The total spin of the ground state of a Heisenberg magnet on a graph of five sites and five bonds

Site i has spin sᵢ and spin vector Sᵢ (ħ = 1). How large can the total spin of a ground state be, and how much does a larger spin cost?
  (a) H = 3S₁·S₂ + 3S₁·S₃ + 2S₂·S₄ + 2S₃·S₄ + 3S₄·S₅, with spin 3/2 on sites 1, 2, 3 and 5; 1 on site 4
  (b) H = S₁·S₂ + S₁·S₃ + S₂·S₄ + S₃·S₄ + S₄·S₅, with all spins 1
  (c) H = 2S₁·S₂ + 2S₁·S₃ + 2S₂·S₄ + 5S₃·S₄ + 2S₄·S₅, with all spins 1

Bounds are rounded outwards (lower ones down, upper ones up). Percentages come from the rounded numbers as printed.

(a) First take the state with
  S₂ + S₃ + S₅ (spin 9/2) and S₁ + S₄ (spin 5/2) coupled to spin 2 up, with scalar product −55/4 and ⟨S₁ᶻ⟩ = −1, ⟨S₂ᶻ⟩ = ⟨S₃ᶻ⟩ = ⟨S₅ᶻ⟩ = 11/9, ⟨S₄ᶻ⟩ = −2/3
In a group of sites at its largest spin p, Sᵢ acts as sᵢ/p times the group's spin, and an inner bond gives sᵢsⱼ. The moments follow from a rule: if spins p and q are coupled to total spin S with Sᶻ = S, the first has the mean z component [S(S+1) + p(p+1) − q(q+1)]/(2S + 2). This gives ⟨H⟩ = 3·(−11/4) + 3·(−11/4) + 2·(−11/6) + 2·(−11/6) + 3·(−11/6) = −88/3 ≤ −29.3333.

If the spins of two groups of sites add up to p ≥ q, the scalar product of their spin vectors is at least −q(p + 1). Two groups of sites whose spins add up to p and q have, at total spin S, a scalar product of at least [S(S+1) − p(p+1) − q(q+1)]/2. When a block's field μ equals one of its allowed values of S, S(S+1)/2 − μS is least there. A multiplet of spin 3 or more has a member with Σᵢ Sᵢᶻ ≥ 3. On it, write H as the sum of the left sides in
  (9/4)(−S₅ᶻ) ≥ −27/8
  (5/2)[S₄·S₅ − (3/2)(S₄ + S₅)ᶻ] ≥ (5/2)[(15/4 − 2 − 15/4)/2 − 9/4] = −65/8
  (3/2)[S₁·(S₂ + S₃) − (5/2)(S₁ + S₂ + S₃)ᶻ] ≥ (3/2)[(35/4 − 15/4 − 12)/2 − 25/4] = −117/8
  (1/2)S₄·(S₂ + S₃ + S₅) ≥ −(1/2)·1·(11/2) = −11/4
  (3/2)[(S₁ + S₄)·(S₂ + S₃) − (3/2)(S₁ + S₂ + S₃ + S₄)ᶻ] ≥ (3/2)[(15/4 − 35/4 − 12)/2 − 9/4] = −129/8
  6Σᵢ Sᵢᶻ ≥ 18
The shared terms add up: −9/4 − (5/2)·(3/2) + 6 = 0 for S₅ᶻ; 5/2 + 1/2 = 3 for S₄·S₅; −(5/2)·(3/2) − (3/2)·(3/2) + 6 = 0 for S₄ᶻ; 3/2 + 3/2 = 3 for S₁·S₂, S₁·S₃; −(3/2)·(5/2) − (3/2)·(3/2) + 6 = 0 for S₁ᶻ, S₂ᶻ, S₃ᶻ; 1/2 + 3/2 = 2 for S₂·S₄, S₃·S₄. So its energy is at least −27.

Every ground state therefore has spin at most 2, and reaching spin 3 costs at least −27 + 88/3 = 7/3 ≥ 2.3333. Numerically (uncertified) the two energies are −30.557 and −24.337, so that is 38% of the true cost.

(b) First take the state with
  S₂ + S₃ + S₅ (spin 3) and S₁ + S₄ (spin 2) coupled to spin 1 up, with scalar product −8 and ⟨S₁ᶻ⟩ = ⟨S₄ᶻ⟩ = −1/2, ⟨S₂ᶻ⟩ = ⟨S₃ᶻ⟩ = ⟨S₅ᶻ⟩ = 2/3
This gives ⟨H⟩ = −4/3 − 4/3 − 4/3 − 4/3 − 4/3 = −20/3 ≤ −6.6666.

A multiplet of spin 2 or more has a member with Σᵢ Sᵢᶻ ≥ 2. On it, write H as the sum of the left sides in
  (2/3)(−S₅ᶻ) ≥ −2/3
  (2/3)[S₄·S₅ − (S₄ + S₅)ᶻ] ≥ (2/3)[(2 − 2·2)/2 − 1] = −4/3
  (1/3)[S₁·(S₂ + S₃) − 2(S₁ + S₂ + S₃)ᶻ] ≥ (1/3)[(6 − 2 − 6)/2 − 4] = −5/3
  (1/3)S₄·(S₂ + S₃ + S₅) ≥ −(1/3)·1·4 = −4/3
  (2/3)[(S₁ + S₄)·(S₂ + S₃) − (S₁ + S₂ + S₃ + S₄)ᶻ] ≥ (2/3)[(2 − 2·6)/2 − 1] = −4
  (4/3)Σᵢ Sᵢᶻ ≥ 8/3
Here −2/3 − 2/3 + 4/3 = 0 for S₅ᶻ, S₄ᶻ; 2/3 + 1/3 = 1 for S₄·S₅; 1/3 + 2/3 = 1 for S₁·S₂, S₁·S₃, S₂·S₄, S₃·S₄; −(1/3)·2 − 2/3 + 4/3 = 0 for S₁ᶻ, S₂ᶻ, S₃ᶻ. So its energy is at least −19/3 ≥ −6.3334.

Every ground state therefore has spin at most 1, and reaching spin 2 costs at least −19/3 + 20/3 = 1/3 ≥ 0.3333. Numerically the two energies are −6.871 and −5.378, so that is 22% of the true cost.

(c) First take the state with
  S₂ + S₃ + S₅ (spin 3) and S₁ + S₄ (spin 2) coupled to spin 1 up, with scalar product −8 and ⟨S₁ᶻ⟩ = ⟨S₄ᶻ⟩ = −1/2, ⟨S₂ᶻ⟩ = ⟨S₃ᶻ⟩ = ⟨S₅ᶻ⟩ = 2/3
This gives ⟨H⟩ = 2·(−4/3) + 2·(−4/3) + 2·(−4/3) + 5·(−4/3) + 2·(−4/3) = −52/3 ≤ −17.3333.

A multiplet of spin 3 or more has a member with Σᵢ Sᵢᶻ ≥ 3. On it, write H as the sum of the left sides in
  4(−S₅ᶻ) ≥ −4
  2[S₁·S₂ − 2(S₁ + S₂)ᶻ] ≥ 2[(6 − 2·2)/2 − 4] = −6
  2[S₁·S₃ − 2(S₁ + S₃)ᶻ] ≥ −6
  S₃·S₄ ≥ −1·2 = −2
  4[S₃·S₄ − (S₃ + S₄)ᶻ] ≥ 4[(2 − 2·2)/2 − 1] = −8
  2[S₄·(S₂ + S₅) − 2(S₂ + S₄ + S₅)ᶻ] ≥ 2[(6 − 2 − 6)/2 − 4] = −10
  8Σᵢ Sᵢᶻ ≥ 24
Here −4 − 2·2 + 8 = 0 for S₅ᶻ, S₄ᶻ; −2·2 − 2·2 + 8 = 0 for S₁ᶻ, S₂ᶻ; −2·2 − 4 + 8 = 0 for S₃ᶻ; 1 + 4 = 5 for S₃·S₄. So its energy is at least −12.

Every ground state therefore has spin at most 2, and reaching spin 3 costs at least −12 + 52/3 = 16/3 ≥ 5.3333. Numerically the two energies are −18.118 and −10.108, so that is 67% of the true cost.